Bound states of a waveguide link with two leads

· · ↑ · · · · ↑ ·
· · A B · C · D E
F · G H I J K L ·
M N O P Q · R · ·
S T · · · · U V ·

A to V are unit squares. Each arrow continues its row or column to infinity. With hard walls, bound the eigenvalues λₙ of −∇² below the continuum.

Bounds are rounded outwards (lower ones down, upper ones up). Gaps and binding energies come from the printed numbers.

The leads are 1 wide, so the continuum's edge is π² = 9.869604. Cutting off the leads and separating these pieces, with Neumann conditions on all sides that aren't entirely wall, can only lower any level that lies below the edge:

piece | size | hard on | levels/π²
AB, DE | 2×1 | left, right | (1/2)² + 0 = 1/4; too high: 1 + 0 = 1
C, F | 1×1 | left, right, top | too high: 1 + (1/2)² = 5/4
GHIJKL | 6×1 | left, right | (1/6)² + 0 = 1/36; (1/3)² + 0 = 1/9; (1/2)² + 0 = 1/4; (2/3)² + 0 = 4/9; (5/6)² + 0 = 25/36; too high: 1 + 0 = 1
MNOPQ | 5×1 | left, right | (1/5)² + 0 = 1/25; (2/5)² + 0 = 4/25; (3/5)² + 0 = 9/25; (4/5)² + 0 = 16/25; too high: 1 + 0 = 1
R | 1×1 | left, right | too high: 1 + 0 = 1
ST, UV | 2×1 | left, right, bottom | (1/2)² + (1/2)² = 1/2; too high: 1 + (1/2)² = 5/4

With 13 values below 1, at most 13 levels lie there. Hard walls around GHIOPQ (3×2, with 13/36 and 25/36) and MNST (2×2, with 1/2) prove at least three.

Cut each lead off. A hard wall at the cut raises the levels. A Robin wall with the coefficient κ = √(t − ε), where t is that lead's threshold, can only lower any level that lies below the energy ε. With ε at the edge, finite elements (Lehmann–Goerisch from below, Ritz from above) bracket the count:

lead kept, in widths | Robin levels ≥ | hard levels ≤ | count | time
0 | 2.595, 4.467, 5.053, 6.319, 6.748, 7.453, 8.911, 9.221, 9.748, 10.16 | 2.652, 4.469, 5.407, 6.583, 7.164, 8.553, 9.356, 9.855, 10.28 | 8 to 9 | 0.9 s
1/2 | 2.626, 4.467, 5.244, 6.429, 7.051, 7.797, 8.970, 9.383, 9.763, 10.16 | 2.630, 4.468, 5.280, 6.466, 7.104, 8.089, 9.077, 9.691, 9.968 | 8 to 9 | 1.0 s
3/2 | 2.627, 4.467, 5.261, 6.446, 7.078, 7.918, 9.000, 9.467, 9.769, 10.14 | 2.628, 4.468, 5.263, 6.448, 7.082, 7.938, 9.017, 9.559, 9.822, 10.19 | 9 | 1.0 s

Putting ε at each level gives the lower bounds below, and trial tails that decay at the rate κ give the upper ones. Binding is the edge minus the upper bound.

n | κ | lower | upper | binding/edge | gap/binding
1 | 2.69 | 2.62774 | 2.62776 | 73.4% | 0.00028%
2 | 2.323 | 4.46780 | 4.46786 | 54.7% | 0.0011%
3 | 2.146 | 5.26206 | 5.26210 | 46.7% | 0.00087%
4 | 1.849 | 6.44708 | 6.44736 | 34.7% | 0.0082%
5 | 1.67 | 7.07946 | 7.07993 | 28.3% | 0.017%
6 | 1.393 | 7.92785 | 7.92822 | 19.7% | 0.019%
7 | 0.9279 | 9.00813 | 9.00830 | 8.73% | 0.020%
8 | 0.6018 | 9.50716 | 9.50725 | 3.67% | 0.025%
9 | 0.293 | 9.78351 | 9.78364 | 0.87% | 0.15%

So exactly nine levels lie below the edge. The maps give the trial probabilities in percent (uncertified), with the sign of ψ, or ± where both signs matter.

n = 1, with under 1% in the leads:
 ·  ·  5  6  · <1  · <1 <1
<1  · 17 35  7 <1 <1 <1  ·
<1 <1  8 17  5  · <1  ·  ·
<1 <1  ·  ·  ·  · <1 <1  ·

n = 2, with under 1% in the leads:
  ·   ·  <1  <1   ·  <1   ·  <1  <1
 +1   ·  <1  <1  <1  <1  <1  <1   ·
+27 +29  +2  <1  <1   ·  <1   ·   ·
+20 +21   ·   ·   ·   ·  <1  <1   ·

n = 3, with 1% in the leads:
  ·   · +19 +11   ·  <1   ·  <1  <1
 <1   · +13 ±10 −17  −2  <1  <1   ·
 <1  <1  <1 −12 −15   ·  <1   ·   ·
 <1  <1   ·   ·   ·   ·  <1  <1   ·

n = 4, with 1% in the leads:
  ·   · −10 −10   ·  −1   ·  <1  <1
 <1   ·  ±9  ±7 −11  −5  −2  <1   ·
 −1  ±2 +27 +10  −3   ·  <1   ·   ·
 −1  <1   ·   ·   ·   ·  <1  <1   ·

n = 5, with 1% in the leads:
  ·   ·  <1  <1   ·  +2   · +12  +2
 <1   ·  +2  ±1  ±1 +16 +35 +15   ·
 <1  <1  +3  ±1  −1   ·  +7   ·   ·
 <1  <1   ·   ·   ·   ·  +1  <1   ·

n = 6, with 7% in the leads:
  ·   ·  <1  <1   ·  −4   · +41  +8
 <1   ·  −1  +1  ±2 −18  −5  +9   ·
 <1  <1  −2  +1  <1   ·  −1   ·   ·
 <1  <1   ·   ·   ·   ·  <1  <1   ·

n = 7, with 4% in the leads:
  ·   ·  +1  <1   ·  +4   ·  +6  +2
 <1   ·  +1  −4  +8 +15 −12  −3   ·
 −1  +2  +5  −2  ±1   · −14   ·   ·
 −1  <1   ·   ·   ·   · −11  −3   ·

n = 8, with 19% in the leads:
  ·   · +20  ±2   ·  −1   ·  <1  <1
 <1   ·  ±2 −15  ±1  −2  <1  <1   ·
 −2  +4  +5  +4  +8   ·  +3   ·   ·
 −1  ±1   ·   ·   ·   ·  +8  +2   ·

n = 9, with 13% in the leads:
  ·   ·  −2  <1   ·  <1   ·  +2  +1
 <1   ·  +1  ±1  +3  +2  −8  −4   ·
 <1  +1  ±1  −4  −1   ·  +8   ·   ·
 <1  <1   ·   ·   ·   · +36 +12   ·